Stability against breakup of charges (+2, +1, −1, −2) of masses (∞, 1, 1, 1)

Four point charges move in continuous three-dimensional space, with H = Σ pᵢ²/2mᵢ + Σᵢ<ⱼ qᵢqⱼ/rᵢⱼ and ħ = 1. Particles 1 to 4 have charges +2, +1, −1, −2 and masses ∞, 1, 1, 1. E is the bottom of the spectrum. Labels such as 13 name groups of particles. Is there a bound state, and by how much?

All bounds are rounded outwards (lower ones down, upper ones up). Percentages come from the printed numbers and, except the first trial function's, are rounded down.

By the HVZ theorem the continuum starts at the lowest breakup into two fragments. A trial energy proves binding only against lower bounds on those. A fragment with no attraction counts as 0, and a pair with attraction −g/r and ν = 1/mᵢ + 1/mⱼ has −g²/(2ν). Triples are bounded below by a verified local energy (Barta) or by their pairs. Upper bounds come from Gaussians or from their own breakups. Rounded outwards:
13: g = 2, ν = 1, energy −2
14: g = 4, ν = 1, energy −8
23: g = 1, ν = 2, energy −0.25
24: g = 2, ν = 2, energy −1
123: [−2.003080, −2.000000], not shown to be below its pair 13
124: [−8.012640, −8.000000], not shown to be below its pair 14
134: [−8.012240, −8.000000], not shown to be below its pair 14
234: [−1.001360, −1.000000], not shown to be below its pair 24

The breakups are:
fragments | their charges | energy
14 + 23 | 0, 0 | −8.25
134 + 2 | −1, +1 | [−8.012240, −8.000000]
124 + 3 | +1, −1 | [−8.012640, −8.000000]
13 + 24 | +1, −1 | −3
123 + 4 | +2, −2 | [−2.003080, −2.000000]
234 + 1 | −2, +2 | [−1.001360, −1.000000]
12 + 34 | +3, −3 | 0
The lowest is 14 + 23.

A first trial function is exp(−Σ aᵢⱼrᵢⱼ²), with a₁₃ = 0.0076, a₁₄ = 4.5, a₂₃ = 0.069, a₂₄ = 0.0019 and the rest zero. Its kinetic energy is (3/2)Σaν ≈ (3/2)(0.0076 × 1 + 4.5 × 1 + 0.069 × 2 + 0.0019 × 2) ≈ 6.97. Each ⟨1/r⟩ is √(8/(πΩ)), where Ω is the pair's resistance in a network of conductances aᵢⱼ: Ω₁₂ = 114.3, Ω₁₃ = 105.8, Ω₁₄ = 0.2221, Ω₂₃ = 14.18, Ω₂₄ = 114.5, Ω₃₄ = 106.0. The potential energy is 2 × 0.1493 − 2 × 0.1551 − 4 × 3.386 − 0.4238 − 2 × 0.1491 + 2 × 0.1550 ≈ −13.97. The total, about −7.00, is 15% short of −8.250000.

Sums of such Gaussians, with every aᵢⱼ locally optimized as a random search adds terms, under a growing cap on their widths, give in ball arithmetic the upper bounds U. Margins are relative, and rounded down.
Gaussians | U | margin below −8.250000 | seconds
1 | −7.0019 | −15.2% | 0.07
3 | −8.1631 | −1.06% | 0.3
8 | −8.2383 | −0.142% | 0.8
20 | −8.249484 | −0.00626% | 1.3
60 | −8.249912 | −0.00107% | 3.0
200 | −8.249970 | −3.64×10⁻⁴% | 10

The best U stays 3.0×10⁻⁵ above the fragments' upper bound, with ⟨r₂₄⟩ = 140 in the last trial state. So no binding is found, though these bounds don't exclude it. A separate splitting of H into triples gives E ≥ −8.301, so the binding energy is at most 0.0510.